A sum of squares for two coupled anharmonic coordinates

(a) A particle in two dimensions has H = −∇² + V with V = x⁴ + x²y²/4 + 2y⁴ + y²/2 (ħ²/2m = 1). E₀ is its lowest energy. Enclose E₀ between a sum of squares and a Gaussian.
(b) As in (a), with V = 2x⁴ + x²y²/4 + 2y⁴ + y²/2.
(c) As in (a), with V = 9x⁴ + x²y²/4 + 2y⁴ + y²/2.

Bounds are rounded outwards (lower ones down, upper ones up). Gaps and percentages come from the rounded numbers as printed.

(a) For any real vector field W, H = ΣAᵢ†Aᵢ + U with Aᵢ = ∂ᵢ + Wᵢ and U = V + div W − |W|². So E₀ ≥ min U.

W = (5x/4, 5y/4) has div W = 5/2 and |W|² = 25x²/16 + 25y²/16, so
  U = x⁴ + x²y²/4 + 2y⁴ − 25x²/16 − 17y²/16 + 5/2
    = (x² − 25/32)² + 2(y² − 17/64)² + x²y²/4 + 3581/2048
and E₀ ≥ 3581/2048 > 1.748.

W = (x, 3y/2) has div W = 5/2 and |W|² = x² + 9y²/4, so
  U = x⁴ + x²y²/4 + 2y⁴ − x² − 7y²/4 + 5/2
    = (x² + y²/8 − 1/2)² + (127/64)(y² − 52/127)² + 487/254
and E₀ ≥ 487/254 > 1.917.

Upper bound. Let ψ² be Gaussian with variances (α, β) and mean 0, so that its kinetic energy is 1/(4α) + 1/(4β). Here ⟨V⟩ = 3α² + αβ/4 + 6β² + β/2. With α = 1/3 and β = 1/4, E₀ ≤ (3/4 + 1) + (1/3 + 1/48 + 3/8 + 1/8) = 125/48 < 2.605.

So 1.917 ≤ E₀ ≤ 2.605, a gap of 27% of the zero-point energy. Numerically (uncertified) E₀ ≈ 2.5600. On the same scale the lower bounds 1.748 and 1.917 miss it by 32% and 25%, and the upper by 1.8%.

(b) W = (3x/2, 3y/2) has div W = 3 and |W|² = 9x²/4 + 9y²/4, so
  U = 2x⁴ + x²y²/4 + 2y⁴ − 9x²/4 − 7y²/4 + 3
    = 2(x² − 9/16)² + 2(y² − 7/16)² + x²y²/4 + 127/64
and E₀ ≥ 127/64 > 1.984.

W = (4x/3, 4y/3) has div W = 8/3 and |W|² = 16x²/9 + 16y²/9, so
  U = 2x⁴ + x²y²/4 + 2y⁴ − 16x²/9 − 23y²/18 + 8/3
    = 2(x² − 4/9)² + 2(y² − 23/72)² + x²y²/4 + 5359/2592
and E₀ ≥ 5359/2592 > 2.067.

Upper bound. Here ⟨V⟩ = 6α² + αβ/4 + 6β² + β/2. With α = 1/4 and β = 1/4, E₀ ≤ (1 + 1) + (3/8 + 1/64 + 3/8 + 1/8) = 185/64 < 2.891.

So 2.067 ≤ E₀ ≤ 2.891, a gap of 29% of the zero-point energy. Numerically (uncertified) E₀ ≈ 2.8308. On the same scale the lower bounds 1.984 and 2.067 miss it by 30% and 27%, and the upper by 2.1%.

(c) W = (3x/2, 3y/2) has div W = 3 and |W|² = 9x²/4 + 9y²/4, so
  U = 9x⁴ + x²y²/4 + 2y⁴ − 9x²/4 − 7y²/4 + 3
    = 9(x² − y²/24 − 1/8)² + (127/64)(y² − 59/127)² + x²y² + 1235/508
and E₀ ≥ 1235/508 > 2.431.

W = (2x, 3y/2) has div W = 7/2 and |W|² = 4x² + 9y²/4, so
  U = 9x⁴ + x²y²/4 + 2y⁴ − 4x² − 7y²/4 + 7/2
    = 9(x² + y²/72 − 2/9)² + (1151/576)(y² − 488/1151)² + 6207/2302
and E₀ ≥ 6207/2302 > 2.696.

Upper bound. Here ⟨V⟩ = 27α² + αβ/4 + 6β² + β/2. With α = 1/6 and β = 1/4, E₀ ≤ (3/2 + 1) + (3/4 + 1/96 + 3/8 + 1/8) = 361/96 < 3.761.

So 2.696 ≤ E₀ ≤ 3.761, a gap of 29% of the zero-point energy. Numerically (uncertified) E₀ ≈ 3.6929. On the same scale the lower bounds 2.431 and 2.696 miss it by 34% and 27%, and the upper by 1.8%.